Certified correlations of a spin-(½, ½, 5/2, ½) Heisenberg strip with four sites and three squares per cell

Each cell n ∈ ℤ has spins aₙ, bₙ, cₙ and dₙ of lengths ½, ½, 5/2 and ½ (ħ = 1), and

H = Σₙ [aₙ·bₙ + aₙ·dₙ + bₙ·aₙ₊₁ + dₙ·aₙ₊₁ + bₙ·cₙ + cₙ·dₙ].

Bound the mean of O = aₙ·cₙ, averaged over n, in every ground state, and then other correlations.

Bounds, including those on probabilities, are rounded outwards (lower ones down, upper ones up). Widths and probabilities come from the printed bounds.

The spectrum of O runs from −1.75 to 1.25. A matrix-product state of bond dimension χ = 32 has energy at most U = −4.4456 per cell. A ground state of H is a trial state for H + tΣₙO, so if that operator's energy is at least L(t), then t⟨O⟩ ≥ L(t) − U.

For t = 0.25, that operator is the sum of the translates of

K = a₁·b₁ + a₁·d₁ + b₁·a₂ + d₁·a₂ + b₁·c₁ + c₁·d₁ + 0.25 a₁·c₁.

The lowest sectors of K begin at −2.9375 for total spin ½, −3.9375 for 3/2 and −4.1875 for 5/2. So ⟨O⟩ ≥ (−4.1875 + 4.4456)/0.25 ≥ 1.032.

Averaged over translations, any state's density matrix on the consecutive sites a₁, b₁, c₁, d₁, a₂, b₂, c₂, d₂, a₃ (written a₁…a₃) has equal marginals on its first and last five spins. Minimizing the energy over all such matrices, at round values of t picked with hindsight from the optimization below, gives:

t | L(t) | ⟨O⟩
−1 | −5.665 | ≤ 1.220
−0.5 | −5.053 | ≤ 1.215
−0.2 | −4.6884 | ≤ 1.214
0.1 | −4.3297 | ≥ 1.159
0.2 | −4.2119 | ≥ 1.168
0.5 | −4.322 | ≥ 0.247

With t optimized for each side, and shown rounded, the interval closes as follows. Each row rests on separate certificates, which are not printed. At infinite t, H drops out, which leaves a bound on O alone, such as an end of its spectrum. Widths are fractions of the operator's spectral range.

best cluster tried of each length, by L(0) | L(0) | best t (lower, upper) | ⟨O⟩ | width | time
a₁…a₂ | −4.50001 | 0.333, −∞ | 1.086 to 1.25 | 5.5% | 0.1 s
a₁…b₂ | −4.50001 | 0.333, −∞ | 1.086 to 1.25 | 5.5% | 0.2 s
a₁…c₂ | −4.469 | 0.325, −1.4 | 1.094 to 1.233 | 4.6% | 0.8 s
c₁…b₃ | −4.463 | 0.29, −4.9 | 1.140 to 1.249 | 3.6% | 0.8 s
a₁…a₃ | −4.4485 | 0.22, −0.33 | 1.168 to 1.212 | 1.5% | 3 s

Without any U, a₁…a₃ allows −1.75 to 1.25; with U = −3.49999 (χ = 1), −1.624 to 1.25; with U = −4.328 (χ = 2), 0.797 to 1.25; with U = −4.44479 (χ = 4), 1.165 to 1.214.

The same method bounds other means. The last two columns, from the density matrix that gives L(0) and from the trial state, are uncertified.

operator | spectral range | proved on a₁…a₃ | width | at L(0) | trial state
aₙ·bₙ | 1 | −0.318 to −0.265 | 5.3% | −0.291 | −0.289
bₙ·cₙ | 3 | −1.669 to −1.611 | 1.9% | −1.642 | −1.644
aₙ·cₙ | 3 | 1.168 to 1.212 | 1.5% | 1.192 | 1.187
bₙ·dₙ | 1 | 0.24934 to 0.25 | 0.066% | 0.25000 | 0.25000
dₙ·bₙ₊₁ | 1 | 0.144 to 0.177 | 3.3% | 0.162 | 0.155
cₙ·bₙ₊₁ | 3 | −1.001 to −0.842 | 5.3% | −0.923 | −0.889
aₙ·aₙ₊₁ | 1 | 0.219 to 0.237 | 1.8% | 0.229 | 0.226
cₙ·cₙ₊₁ | 15 | 5.219 to 5.568 | 2.3% | 5.414 | 5.336
aₙ·bₙ₊₁ | 1 | −0.207 to −0.143 | 6.4% | −0.176 | −0.171

These averages over n have consequences. The spins aₙ and bₙ are entangled for at least some n, as −0.265 < −0.25, the limit for separable states, and form a singlet with mean probability 51.5 to 56.8%. The spins bₙ and cₙ are entangled for at least some n, as −1.611 < −1.25.